Order of two Bloch levels at k = (1/2, −1/2) in an oblique lattice with plane group p2

A particle in the infinite continuum has H = −∇² + V, with

V = −0.4 C₁ + 0.3 C₂
C₁ = cos y
C₂ = cos(x − y)

The coordinates are the phases bᵢ·r of the cell's reciprocal basis, so ∇² = ∂x² + 0.5∂x∂y + 1.25∂y², with energies in units of ħ²b₁²/2m. Reciprocal vectors G = (h, j) have integer entries, and |G|² = h² + 0.5hj + 1.25j².

At Bloch vector k = (1/2, −1/2), sector A is odd under (x, y) → (−x, −y). Sector B is even under (−x, −y). Bound their lowest levels, E_A and E_B, and Δ = E_B − E_A.

Bounds are rounded outwards (lower ones down, upper ones up). Percentages, and bounds on Δ for this V, come from the printed numbers.

Term by term, V ≥ v = −(0.4×1 + 0.3×1) = −0.7.

Sector A has symmetrized waves of kinetic energy 0.4375, 0.6875, 2.1875, …, of which six are needed.

function | kinetic energy t | mean square
f₁ = sin(x/2 − y/2) | 0.4375 | 1/2
f₂ = sin(x/2 + y/2) | 0.6875 | 1/2
f₃ = sin(3x/2 − y/2) | 2.1875 | 1/2
f₄ = sin(x/2 − 3y/2) | 2.6875 | 1/2
f₅ = sin(x/2 + 3y/2) | 3.4375 | 1/2
f₆ = sin(3x/2 − 3y/2) | 3.9375 | 1/2

C₁f₁ = (1/2) f₂ + (1/2) f₄
C₂f₁ = −(1/2) f₁ + (1/2) f₆
Vf₁ = −0.15 f₁ − 0.2 f₂ − 0.2 f₄ + 0.15 f₆
C₁f₂ = (1/2) f₁ + (1/2) f₅
C₂f₂ = (1/2) f₃ − (1/2) f₄
Vf₂ = −0.2 f₁ + 0.15 f₃ − 0.15 f₄ − 0.2 f₅

So f₁ has energy θ = 0.4375 − 0.15 = 0.2875, and squared couplings (after normalization) w₂ = 0.2² = 0.04, w₄ = 0.2² = 0.04 and w₆ = 0.15² = 0.0225. Orthogonal to f₁ and f₂, H ≥ t + v ≥ 2.1875 − 0.7 = 1.4875. So E = 0.16 is a lower bound if the Schur complement of H − E on f₁ and f₂ is nonnegative. Each other function lowers that by at most the product of its couplings over t + v − E, which leaves 1/2 × [[a, b], [b, c]], with
a = 0.1275 − 0.04/1.8275 − 0.0225/3.0775 ≥ 0.0983
c = 0.5275 − 0.0225/1.3275 − 0.0225/1.8275 − 0.04/2.5775 ≥ 0.4827
|b| = |−0.2 − 0.03/1.8275| ≤ 0.2165
As a > 0 and ac ≥ b², E_A ≥ 0.16. From above, f₁ + u f₂ has energy (0.2875 − 0.4 u + 0.6875 u²)/(1 + u²), and u = 0.41 gives E_A ≤ 0.205.

Sector B starts at t = 0.4375, 0.6875, 2.1875, …, of which six are needed.

function | t | mean square
g₁ = cos(x/2 − y/2) | 0.4375 | 1/2
g₂ = cos(x/2 + y/2) | 0.6875 | 1/2
g₃ = cos(3x/2 − y/2) | 2.1875 | 1/2
g₄ = cos(x/2 − 3y/2) | 2.6875 | 1/2
g₅ = cos(x/2 + 3y/2) | 3.4375 | 1/2
g₆ = cos(3x/2 − 3y/2) | 3.9375 | 1/2

C₁g₁ = (1/2) g₂ + (1/2) g₄
C₂g₁ = (1/2) g₁ + (1/2) g₆
Vg₁ = 0.15 g₁ − 0.2 g₂ − 0.2 g₄ + 0.15 g₆
C₁g₂ = (1/2) g₁ + (1/2) g₅
C₂g₂ = (1/2) g₃ + (1/2) g₄
Vg₂ = −0.2 g₁ + 0.15 g₃ + 0.15 g₄ − 0.2 g₅

Here θ = 0.4375 + 0.15 = 0.5875, and w₂ = 0.2² = 0.04, w₄ = 0.2² = 0.04 and w₆ = 0.15² = 0.0225. Keeping g₁ and g₂, with E = 0.409 below 2.1875 − 0.7:
a = 0.1785 − 0.04/1.5785 − 0.0225/2.8285 ≥ 0.1452
c = 0.2785 − 0.0225/1.0785 − 0.0225/1.5785 − 0.04/2.3285 ≥ 0.2262
|b| = |−0.2 + 0.03/1.5785| ≤ 0.181
As a > 0 and ac ≥ b², E_B ≥ 0.409. From above, g₁ + u g₂ has energy (0.5875 − 0.4 u + 0.6875 u²)/(1 + u²), and u = 0.78 gives E_B ≤ 0.432.

So far 0.204 ≤ Δ ≤ 0.272, which already puts A lower. Now let P project on a sector's n functions of least kinetic energy, listed above or not. Ritz's upper bound ignores the rest. Schur's lower bound keeps the couplings to them, but lowers V to −0.7 among them. Aronszajn's lowers W = V + 0.7 ≥ 0 to WP(PWP)⁻¹PW, and also bounds the second level, which Temple's inequality needs.

sector | n | Ritz (upper) | Schur | Aronszajn | Temple | (upper − best lower)/splitting | time
A | 1 | 0.29 | −0.12 | −0.06 | −0.96 | 144% | 4 ms
A | 3 | 0.203 | 0.161 | 0.165 | 0.042 | 16% | 3 ms
A | 7 | 0.17205 | 0.17188 | 0.17188 | 0.17011 | 0.070% | 5 ms
A | 16 | 0.17189732 | 0.17189718 | 0.17189718 | 0.17189400 | 5.8×10⁻⁵% | 4 ms
B | 1 | 0.59 | −0.08 | −0.04 | −3.22 | 259% | 5 ms
B | 3 | 0.427 | 0.411 | 0.411 | 0.323 | 6.6% | 4 ms
B | 7 | 0.414778 | 0.414733 | 0.414734 | 0.413961 | 0.018% | 3 ms
B | 16 | 0.41473733 | 0.41473730 | 0.41473730 | 0.41473651 | 1.2×10⁻⁵% | 4 ms

Hence 0.24283998 ≤ Δ ≤ 0.24284015, and A is lower. Among all the levels at this k (uncertified), E_A is band 1 and E_B is band 2.

First-order perturbation theory gives Δ = 0.3. Second order gives 0.2875 − 0.04/0.25 − 0.04/2.25 − 0.0225/3.5 ≈ 0.1033 for A, which is provably too low, by about 28% of |Δ|. For B it gives 0.5875 − 0.04/0.25 − 0.04/2.25 − 0.0225/3.5 ≈ 0.4033, which is provably too low, by about 4.7% of |Δ|.

By Hellmann–Feynman, ⟨C⟩ is a level's slope in that term's amplitude. The means in the converged states are uncertified, and the last column is proved.

term | mean in f₁ | in state A | in g₁ | in state B | Δ without the term
C₁ | 0 | 0.46 | 0 | 0.53 | [0.299, 0.300]
C₂ | −1/2 | −0.50 | 1/2 | 0.26 | [−0.000001, 0.000001]